Bounds on the magnetization of the extended Hubbard model on the chain of edge-sharing hexagons at n = 1/2

Spin-½ electrons move on an infinite one-dimensional lattice with sites A, B, C and D in each cell. Each cell's bonds, with the far end's cell offset in brackets, are of two types:
  α (legs): A–B, C–D, B–A(1), D–C(1)
  β (rungs): A–C
Coordination numbers are 3 for A and C, and 2 for B and D.

  H = Σ_bonds [−t T_ij + V n_i n_j] + Σ_sites U d_i,

with T_ij = Σ_σ (c†_iσ c_jσ + h.c.), n_i = n_i↑ + n_i↓ and d_i = n_i↑ n_i↓. Here t = 1, V = 1 and U = 3. There are n = 1/2 electrons per site, or 2 per cell. Let m be twice the total Sᶻ per site, and e(m) the lowest energy per site at that m. How large can m be in a ground state, with and without a field term −b m?

Bounds are rounded outwards (lower ones down, upper ones up), the lines' intercepts down and trial values Φ up. Percentages come from the printed numbers, and the percentage of saturation is rounded up.

Lower bounds come from Anderson's argument. In a symmetry-averaged state equivalent terms have equal means, so one cell of H − μ Σ n_i − 2bSᶻ has the same mean as any cluster operator h with the same total coefficient for each type of term. That mean is at least the lowest level of h over all particle numbers. The equivalent sites are A ~ C and B ~ D. The coefficients are optimized on the sites B0 A1 B1 C1, and then on A0 B0 D0 A1 B1 C1 D1, there with T_ij and S_i·S_j allowed on further pairs (S_i the spin at i), in 4 s a point. Sites are named by position, so B1 is site B of cell 1. Upper bounds are from matrix-product states of bond dimension up to 56. The gap between the two is given relative to the energy 0.960 that the lowest trial state gains over uncorrelated sites, filled at random so as to minimize just the on-site terms. These have energy 0.313.

At m = 1/8, with sites numbered from 1 as listed, the coefficients on four sites, at μ = −0.14 and b = 0.69, round to
  h = −4(T_12 + T_23)/2 − T_24 + 6.44 d_2 − 0.44 d_4 + 6(d_1 + d_3)/2 + 4(n_1 n_2 + n_2 n_3)/2 + n_2 n_4 + 0.22 n_2 + 0.06 n_4 + 0.28(n_1 + n_3)/2 − 1.65 Sᶻ_2 − 1.11 Sᶻ_4 − 2.76(Sᶻ_1 + Sᶻ_3)/2.
With 0, 1, 2, … electrons the lowest levels are about 0.00, −3.575, −3.574, −3.569, −3.23, −0.68, 3.65, 14.81, 33.12. The proved minimum gives e ≥ [−3.5747 − 0.14 × 2 + 0.69 × 0.5]/4 ≥ −0.878.

At m = 3/8, the coefficients on four sites, at μ = 0.09 and b = 0.79, round to
  h = −4(T_12 + T_23)/2 − T_24 + 6.67 d_2 − 0.67 d_4 + 6(d_1 + d_3)/2 + 4(n_1 n_2 + n_2 n_3)/2 + n_2 n_4 − 0.3 n_2 + 0.12 n_4 − 0.18(n_1 + n_3)/2 − 2.18 Sᶻ_2 − 0.98 Sᶻ_4 − 3.16(Sᶻ_1 + Sᶻ_3)/2.
The levels are about 0.00, −4.123, −4.129, −4.125, −4.102, −1.69, 2.53, 13.00, 31.28. The proved minimum gives e ≥ [−4.1286 + 0.09 × 2 + 0.79 × 1.5]/4 ≥ −0.691. A separate certificate, not shown, has less rounded coefficients, and its own minimum over all particle numbers gives −0.690.

The table's other lower bounds, including all those on 7 sites, come from separate certificates that are not shown. Unless stated otherwise, what follows uses the better lower bound in each row. Full polarization is m = 1/2. Each certificate holds at every m, as a line of slope b below e(m).
m | lower bound, 4 sites | lower bound, 7 sites | upper bound | gap | the better bound's line
0 | −0.953 | −0.758 | −0.647 | 12% | −0.758
1/8 | −0.878 | −0.754 | −0.636 | 12% | −0.765 + 0.081m
1/6 | −0.847 | −0.750 | −0.636 | 12% | −0.774 + 0.143m
1/4 | −0.785 | −0.721 | −0.623 | 10% | −0.84 + 0.476m
1/3 | −0.722 | −0.680 | −0.598 | 8.5% | −0.855 + 0.523m
3/8 | −0.690 | −0.657 | −0.580 | 8.0% | −0.862 + 0.546m
1/2 | −0.589 | −0.581 | −0.512 | 7.2% | –
At full polarization any large enough b will do, so no line is listed.

Without a field, no line may lie above a trial energy at the ground state's m. Here the state with m = 0 reaches −0.647, so m ≤ (−0.647 + 0.862)/0.546 ≤ 0.40. That is 80% of saturation at most. By convexity and spin reversal e(0) is the minimum, so full polarization costs at least −0.581 + 0.647 = 0.066 and at most −0.512 + 0.758 = 0.246 per site. To beat the state with m = 1/4, saturation needs b ≥ (−0.581 + 0.623)/0.25 ≥ 0.168.

In a field, m minimizes e − bm. A line a + sm and a trial value Φ of e − bm then require a + (s − b)m ≤ Φ.
  At b = 0.1 the state with m = 1/6 reaches −0.652, so m ≤ (−0.652 + 0.862)/(0.546 − 0.1) ≤ 0.48.
  At b = 0.22, 0.32 or 0.44 the table's lines give no useful limit on m.

Convexity also brackets the field that holds a given m between chords (lower limits under 0.01 are left out):
  m = 1/8: b ≤ (−0.512 + 0.754)/0.375 ≤ 0.65
  m = 1/6: b ≤ (−0.512 + 0.750)/(1/3) ≤ 0.72
  m = 1/4: b ≤ (−0.512 + 0.721)/0.25 ≤ 0.84
  m = 1/3: b ≤ (−0.512 + 0.680)/(1/6) ≤ 1.01
  m = 3/8: b ≤ (−0.512 + 0.657)/0.125 ≤ 1.16